Ground-state bootstrap of a loop of three Josephson junctions

Superconducting islands 1 and 2 and the ground, 0, are joined by the junctions 1–0 (area 2), 1–2 (area 0.75, flux phase π/2) and 2–0. A junction of the default area, 1, has capacitance C and Josephson energy 4, in units of e²/2C. A further capacitance C joins 1–2. H = 4nᵀc⁻¹n + V, where c is the capacitance matrix in units of C, nⱼ = −i ∂/∂φⱼ counts Cooper pairs, with no cut-off, and
  V = −8 cos φ₁ − 4 cos φ₂ + 3 sin(φ₁ − φ₂).
Bound the ground energy E₀ on both sides.

Bounds, including derived ones, are rounded outwards (lower ones down, upper ones up). Gaps and growth factors come from the printed numbers.

Here c = [3.75, −1.75; −1.75, 2.75], so the charging energy is (44n₁² + 56n₁n₂ + 60n₂²)/29. For an angle θ, write i[H, θ] = 2κm with [θ, m] = i, and V′ = i[m, V]. The stationarity of m sin tθ is the recursion 2κt⟨m cos tθ m⟩ = ⟨V′ sin tθ⟩ − ½κt³⟨cos tθ⟩. For instance, at t = 1:
  θ = φ₁: κ = 44/29, m = (11n₁ + 7n₂)/11, V′ = (88 sin φ₁ + 28 sin φ₂ + 12 cos(φ₁ − φ₂))/11
    ⟨m cos θ m⟩ = (638 − 121⟨cos φ₁⟩ + 87⟨sin φ₂⟩ − 638⟨cos 2φ₁⟩ − 203⟨cos(φ₁ + φ₂)⟩ + 203⟨cos(φ₁ − φ₂)⟩ + 87⟨sin(2φ₁ − φ₂)⟩)/484
  θ = φ₁ − φ₂: κ = 48/29, m = (n₁ − 2n₂)/3, V′ = (8 sin φ₁ − 8 sin φ₂ + 9 cos(φ₁ − φ₂))/3
    ⟨m cos θ m⟩ = (232⟨cos φ₁⟩ + 232⟨cos φ₂⟩ − 144⟨cos(φ₁ − φ₂)⟩ − 232⟨cos(2φ₁ − φ₂)⟩ − 232⟨cos(φ₁ − 2φ₂)⟩ + 261⟨sin(2φ₁ − 2φ₂)⟩)/576
  θ = φ₂: κ = 60/29, m = (7n₁ + 15n₂)/15, V′ = (56 sin φ₁ + 60 sin φ₂ − 24 cos(φ₁ − φ₂))/15
    ⟨m cos θ m⟩ = (435 − 174⟨sin φ₁⟩ − 225⟨cos φ₂⟩ − 406⟨cos(φ₁ + φ₂)⟩ + 406⟨cos(φ₁ − φ₂)⟩ − 435⟨cos 2φ₂⟩ + 174⟨sin(φ₁ − 2φ₂)⟩)/900

For a real periodic F, H is the local energy ε = (H exp F)/exp F plus a positive form in the operators ∂ⱼ − ∂ⱼF. Take
  F = 1.4 cos φ₁ + 0.6 cos φ₂ − 0.5 sin(φ₁ − φ₂)
  ∂₁F = −1.4 sin φ₁ − 0.5 cos(φ₁ − φ₂)
  ∂₂F = −0.6 sin φ₂ + 0.5 cos(φ₁ − φ₂)
  ε = (−1498 − 4260 cos φ₁ + 240 sin φ₁ − 2000 cos φ₂ − 280 sin φ₂ + 1078 cos 2φ₁ + 588 cos(φ₁ + φ₂) − 588 cos(φ₁ − φ₂) + 1575 sin(φ₁ − φ₂) + 270 cos 2φ₂ − 280 sin(2φ₁ − φ₂) − 240 sin(φ₁ − 2φ₂) − 150 cos(2φ₁ − 2φ₂))/725
A sum of squares proves ε ≥ −9.77, so E₀ ≥ −9.77. With more harmonics,
  F = 1.82 cos φ₁ + 0.69 cos φ₂ − 0.12 cos 2φ₁ − 0.01 cos(φ₁ + φ₂) + 0.18 cos(φ₁ − φ₂) − 0.71 sin(φ₁ − φ₂)
  ε = (−506535 − 680340 cos φ₁ + 78384 sin φ₁ − 392656 cos φ₂ − 103376 sin φ₂ + 258908 cos 2φ₁ − 568 sin 2φ₁ + 171268 cos(φ₁ + φ₂) + 13632 sin(φ₁ + φ₂) − 133476 cos(φ₁ − φ₂) + 264600 sin(φ₁ − φ₂) + 71271 cos 2φ₂ − 568 sin 2φ₂ − 96096 cos 3φ₁ − 29736 cos(2φ₁ + φ₂) + 49392 cos(2φ₁ − φ₂) − 103376 sin(2φ₁ − φ₂) − 3036 cos(φ₁ + 2φ₂) + 19872 cos(φ₁ − 2φ₂) − 78384 sin(φ₁ − 2φ₂) + 6336 cos 4φ₁ + 864 cos(3φ₁ + φ₂) − 3456 cos(3φ₁ − φ₂) + 13632 sin(3φ₁ − φ₂) + 40 cos(2φ₁ + 2φ₂) − 56604 cos(2φ₁ − 2φ₂) − 30672 sin(2φ₁ − 2φ₂))/145000
Now ε ≥ −9.28, so E₀ ≥ −9.28.

At level L, an operator O combines products of up to L of V's exponentials, and of up to L − 1 with one nⱼ. Every state has ⟨O†O⟩ ≥ 0, and the ground state is stationary and has ⟨O†[H, O]⟩ ≥ 0 too. The least and greatest ⟨H⟩ that they allow bound E₀, by exactly checked semidefinite duals. The gap is from the lower bound to the best trial energy, relative to the zero-point energy, E₀ − min V ≈ 4.43.

L | operators | lower, from ⟨O†O⟩ alone | lower | upper | gap | seconds
1 | 9 | −9.23 | −9.17 | none | 0.065 | 0.07
2 | 33 | −8.898 | −8.8860 | −8.29 | 6.8×10⁻⁴ | 1

Trial states give E₀ ≤ −8.48 (a product state) and E₀ ≤ −8.8830 (all |nⱼ| ≤ 15). With constraints left out at level 2:

restriction | lower | distance from the best trial energy grows by
no exponential multiplies an nⱼ | −8.935 | ×17
no product of two exponentials | −8.906 | ×7.7
no new operator uses φ₁ | −8.900 | ×5.7
no new operator uses φ₁ − φ₂ | −8.8915 | ×2.8
no new operator uses φ₂ | −8.8906 | ×2.5

The constraints bound other means too. The last two columns are uncertified.

mean of | certified at level 2, with ⟨H⟩ ≤ the trial energy | an optimum of ⟨O†O⟩ ≥ 0 at level 1 | product state
cos φ₁ | [0.82911, 0.83003] | 0.83 | 0.84
sin(φ₁ − φ₂) | [−0.5657, −0.5632] | −0.56 | −0.44
cos φ₂ | [0.6591, 0.6619] | 0.66 | 0.68
n₁² | [0.9629, 0.9691] | 0.83 | 0.81
n₁n₂ | [−0.3227, −0.3156] | −0.26 | 0 within 10⁻⁴
cos(φ₁ − φ₂) | [0.5426, 0.5452] | 0.55 | 0.50
n₂² | [0.594, 0.606] | 0.49 | 0.49

With a flux phase of 0 on junction 1–2 instead, level 2 and a trial state put E₀ in [−10.2336, −10.2303], lower by at least 1.34. With a flux phase of π on junction 1–2 instead, level 2 and a trial state put E₀ in [−6.1505, −6.1470], higher by at least 2.73. The harmonic approximation min V + ½Σω, with min V ≈ −13.314 and ω ≈ 3.87, 5.46, gives −8.649, which is provably too high.